Building the Kantorovich potential of four electrons on 13 sites of a triangular lattice

A finite lattice model has four electrons, at most two per site. Along two unit vectors at 60°, the sites are A (3,0), B (4,0), C (5,0), D (2,1), E (3,1), F (4,1), G (1,2), H (2,2), J (3,2), K (4,2), L (0,3), M (1,3), P (2,3):

     A B C
    D E F
   G H J K
  L M P

The Coulomb pair energy 36/r is rounded to w = 36, 21, 18, 14, 12, 10, 10, 8 at squared distances r² = 1, 3, 4, 7, 9, 12, 13, 19. A pair on one site has w = 50. The mean occupations are ρ = A 0.2, B 0.15, C 0.15, D 0.3, E 0.25, F 0.2, G 0.45, H 0.35, J 0.25, K 0.2, L 0.6, M 0.5, P 0.4. A plan is a mixture of configurations (lists of occupied sites) with these means, and V is the least mean repulsion of any plan. No quantum state with these occupations has less.

The pair energies are
   A  B  C  D  E  F  G  H  J  K  L  M  P
A 50 36 18 36 36 21 18 21 18 14 12 14 14
B    50 36 21 36 36 14 18 21 18 10 12 14
C       50 14 21 36 10 14 18 21  8 10 12
D          50 36 18 36 36 21 14 18 21 18
E             50 36 21 36 36 21 14 18 21
F                50 14 21 36 36 10 14 18
G                   50 36 18 12 36 36 21
H                      50 36 18 21 36 36
J                         50 36 14 21 36
K                            50 10 14 21
L                               50 36 18
M                                  50 36
P                                     50

Given any potential u on the sites, call a configuration's repulsion minus its sum of u its net energy. If c is the lowest of the 1651 net energies, averaging gives V ≥ c + Σ u_i ρ_i. Start from the Fermi–Amaldi potential, 3/4 of Σ_j w_ij ρ_j, rounded: u = A 63, B 61, C 49, D 79, E 80, F 67, G 87, H 93, J 79, K 58, L 75, M 88, P 79. The lowest is DFLP, with c = 100 − 79 − 67 − 75 − 79 = −200, so V ≥ −200 + 309.85 = 109.85.

If every lowest configuration has at most k electrons in a set S, but ρ(S) > k, raising u on S by δ gains δ(ρ(S) − k), until a fuller configuration ties. Each step scans many sets for an S with a large gain. It lists the configurations that are lowest, then one that ties with them soonest and its present net energy.
1. S = GHLM has ρ = 1.9 but gets 1 from DFLP. AHKL has 2 there, at 96 − 63 − 93 − 58 − 75 = −193, so δ = 7. Now u = (63, 61, 49, 79, 80, 67, 94, 100, 79, 58, 82, 95, 79), c = −207, V ≥ 116.15.
2. S = CDEGH has ρ = 1.5 but gets 1 from AHKL, BGJM, DFLP. BHHL has 2 there, at 138 − 61 − 100 − 100 − 82 = −205, so δ = 2. Now u = (63, 61, 51, 81, 82, 67, 96, 102, 79, 58, 82, 95, 79), c = −209, V ≥ 117.15.
3. S = ACEJLMP has ρ = 2.35 but gets at most 2 from AHKL, BGJM, BHHL, CHHL, DFLP, EGKM, FGHL, FHHL. AGJM has 3 there, at 125 − 63 − 96 − 79 − 95 = −208, so δ = 1. Now u = (64, 61, 52, 81, 83, 67, 96, 102, 80, 58, 83, 96, 80), c = −211, V ≥ 117.5.
4. S = ABDEHMP has ρ = 2.15 but gets at most 2 from AGJM, AHKL, BGJM, CEGM, CGJM, CHHL, DFLP, EGKM, EGLP. BHHL has 3 there, at 138 − 61 − 102 − 102 − 83 = −210, so δ = 1. Now u = (65, 62, 52, 82, 84, 67, 96, 103, 80, 58, 83, 97, 81), c = −213, V ≥ 117.65.
5. S = LM has ρ = 1.1 but gets 1 from AGJM, AHKL, BGJM, BHHL, CEGM, CHHL, DFLP, EGKM, EGLP. BHLM has 2 there, at 133 − 62 − 103 − 83 − 97 = −212, so δ = 1. Now u = (65, 62, 52, 82, 84, 67, 96, 103, 80, 58, 84, 98, 81), c = −214, V ≥ 117.75.
6. S = CJKLMP has ρ = 2.1 but gets at most 2 from AGJM, AHKL, BGJM, BHHL, BHLM, CEGM, CHHL, DFLM, DFLP, EGKM, EGLP, FHLM. CGJM has 3 there, at 113 − 52 − 96 − 80 − 98 = −213, so δ = 1. Now u = (65, 62, 53, 82, 84, 67, 96, 103, 81, 59, 85, 99, 82), c = −216, V ≥ 117.85.

No set is short now, yet the lowest configurations still can't be mixed into ρ. Maximizing over all potentials at once, a linear program, gives u = (63, 59, 51, 83, 78, 63, 99, 104, 78, 60, 85, 101, 85), c = −216 and V ≥ 118.05. Its lowest configurations do yield a plan, which attains that bound:
probability | configuration | repulsion | sum of u
0.2 | AGJM | 18 + 18 + 14 + 18 + 36 + 21 = 125 | 341
0.2 | DFLP | 18 + 18 + 18 + 10 + 18 + 18 = 100 | 316
0.2 | EGKM | 21 + 21 + 18 + 12 + 36 + 14 = 122 | 338
0.1 | BHLP | 18 + 10 + 14 + 21 + 36 + 18 = 117 | 333
0.1 | CHHL | 14 + 14 + 8 + 50 + 21 + 21 = 128 | 344
0.05 | BHLM | 18 + 10 + 12 + 21 + 36 + 36 = 133 | 349
0.05 | CDLP | 14 + 8 + 12 + 18 + 18 + 18 = 88 | 304
0.05 | DJLM | 21 + 18 + 21 + 14 + 21 + 36 = 131 | 347
0.05 | EGLP | 21 + 14 + 21 + 36 + 21 + 18 = 131 | 347
Hence V = 0.2·125 + 0.2·100 + 0.2·122 + 0.1·117 + 0.1·128 + 0.05·133 + 0.05·88 + 0.05·131 + 0.05·131 = 118.05, which is 88.92 below the mean field, ½Σ_ij w_ij ρ_i ρ_j ≈ 206.97. Relative to that 88.92, the gap was 9.2% initially, 2.1% after step 1, 0.62% after step 3, 0.34% after step 5 and 0.22% after step 6.

An error in the potential leaves the bound valid, at this price:
change | a lowest configuration | change in c | change in Σ u_i ρ_i | loss
u_L + 5 | AHKL | −5 | 3 | 2
u_L − 5 | AGJM | 0 | −3 | 3
u_P + 5 | BHLP | −5 | 2 | 3
u_P − 5 | AGJM | 0 | −2 | 2
u_E + 5 | EGKM | −5 | 1.25 | 3.75
u_E − 5 | AGJM | 0 | −1.25 | 1.25
u_F + 5 | DFLP | −5 | 1 | 4
u_F − 5 | AGJM | 0 | −1 | 1